Rydberg blockade on a king's graph with vacancies (36 atoms), at detuning Δ = 0

36 atoms sit on a square grid of spacing 1 (dots are empty):
  1  .  .  .  2  3  .
  4  5  6  7  .  8  9
 10 11  .  . 12 13  .
 14 15 16 17 18 19 20
 21 22  . 23 24 25  .
 26 27  .  .  . 28 29
 30 31 32 33 34 35 36
A radius of 1.6 blockades 81 pairs. No such pair may be doubly excited. In units of half the Rabi frequency, H = −Σ σˣᵢ − Δk on the allowed configurations, where k counts excited atoms and Δ = 0. Bound the lowest energy E₀.

Bounds, including those on Hψ/ψ, ⟨k⟩ and the cliques' levels, are rounded outwards (lower ones down, upper ones up). Widths come from the printed bounds.

Keeping the blockade only inside the cliques {1}, {2}, {3,8,9}, {4,5,10,11}, {6,7}, {12,13}, {14,15,21,22}, {16}, {17,18,23,24}, {19,20,25}, {26,27,30,31}, {28,29,35,36}, {32}, {33,34} enlarges the space, which can only lower the energy. Each clique is then a superatom whose drive grows as √size, with lowest level −√4 = −2, −√3 > −1.733, −√2 > −1.415 and −√1 = −1, so E₀ ≥ −5×2 − 2×1.733 − 3×1.415 − 4×1 = −21.711. Keeping it inside the larger parts {1…18} and {19…36}, with 1499 and 1780 states, certified diagonalization gives E₀ ≥ −9.141 − 9.439 = −18.58.

Off-diagonal elements are ≤ 0, so E₀ ≥ min Hψ/ψ for any ψ > 0 (Barta). The N(k) configurations with k excitations leave at most F(k) atoms free to be excited. Take ψ = 0.62ᵏ. Then Hψ/ψ (last column) is lowest for an excited set that leaves the most free:
k | N | F | −k/0.62 − 0.62F ≥
0 | 1 | 36 | −22.32
1 | 36 | 33 | −22.08
2 | 549 | 30 | −21.83
3 | 4653 | 27 | −21.58
4 | 24,198 | 25 | −21.96
5 | 80,548 | 22 | −21.71
6 | 173,995 | 19 | −21.46
7 | 242,509 | 16 | −21.22
8 | 213,161 | 14 | −21.59
9 | 113,847 | 11 | −21.34
10 | 35,782 | 9 | −21.71
11 | 6877 | 6 | −21.47
12 | 837 | 4 | −21.84
13 | 61 | 2 | −22.21
14 | 2 | 0 | −22.59
So this ψ gives E₀ ≥ −22.59. From above, ψ = 0.5ᵏ weights the rows by N×0.25ᵏ, mostly k = 1 (2.6%), k = 2 (9.8%), k = 3 (20.7%), k = 4 (26.9%), k = 5 (22.4%), k = 6 (12.1%) and k = 7 (4.2%). The unrounded weights give ⟨k⟩ ≥ 4.145, so E₀ ≤ −(2/0.5)⟨k⟩ ≤ −16.58.

Now let ψ be any function of k. Barta gives E₀ ≥ −21.52 if every ratio r(k) = ψ(k+1)/ψ(k) has F(k)r(k) ≤ 21.52 − k/r(k−1). Rounding each down:
  r(0) = 21.52/36 → 0.5977
  r(1) = (21.52 − 1/0.5977)/33 → 0.6014
  r(2) = (21.52 − 2/0.6014)/30 → 0.6064
  r(3) = (21.52 − 3/0.6064)/27 → 0.6138
  r(4) = (21.52 − 4/0.6138)/25 → 0.6001
  r(5) = (21.52 − 5/0.6001)/22 → 0.5994
  r(6) = (21.52 − 6/0.5994)/19 → 0.6057
  r(7) = (21.52 − 7/0.6057)/16 → 0.6226
  r(8) = (21.52 − 8/0.6226)/14 → 0.6193
  r(9) = (21.52 − 9/0.6193)/11 → 0.6352
  r(10) = (21.52 − 10/0.6352)/9 → 0.6418
  r(11) = (21.52 − 11/0.6418)/6 → 0.7301
  r(12) = (21.52 − 12/0.7301)/4 → 1.2709
  r(13) = (21.52 − 13/1.2709)/2 → 5.6455
and finally 21.52 − 14/5.6455 ≈ 19 ≥ 0. This is a tridiagonal eigenproblem with squared off-diagonals (k+1)F(k) = 36, 66, 90, 108, 125, 132, 133, 128, 126, 110, 99, 72, 52, 28. Rayleigh's upper bound replaces F(k) by its mean (k+1)N(k+1)/N(k), giving 36, 61.0, 76.3, 83.2, 83.2, 77.8, 68.3, 56.3, 43.3, 31.4, 23.3, 17.5, 12.3, 6.43.

Barta's and Rayleigh's bounds, each optimized separately, with parameters counted after symmetry and widths relative to the 16.6 that driving provably gains:
  ψ(k), from the two tridiagonal eigenvalues (14 parameters): [−21.52, −16.60], 30%
The larger parts do better from below, and narrow that to [−18.58, −16.60], 12%.

Elsewhere ψ(k) gives [−7.76, −7.13] at Δ = −4, [−38.87, −31.06] at Δ = 2 and [−281.40, −280.32] at Δ = 20. For large Δ the ends approach −14Δ − 28/Δ and −14Δ − 6.43/Δ.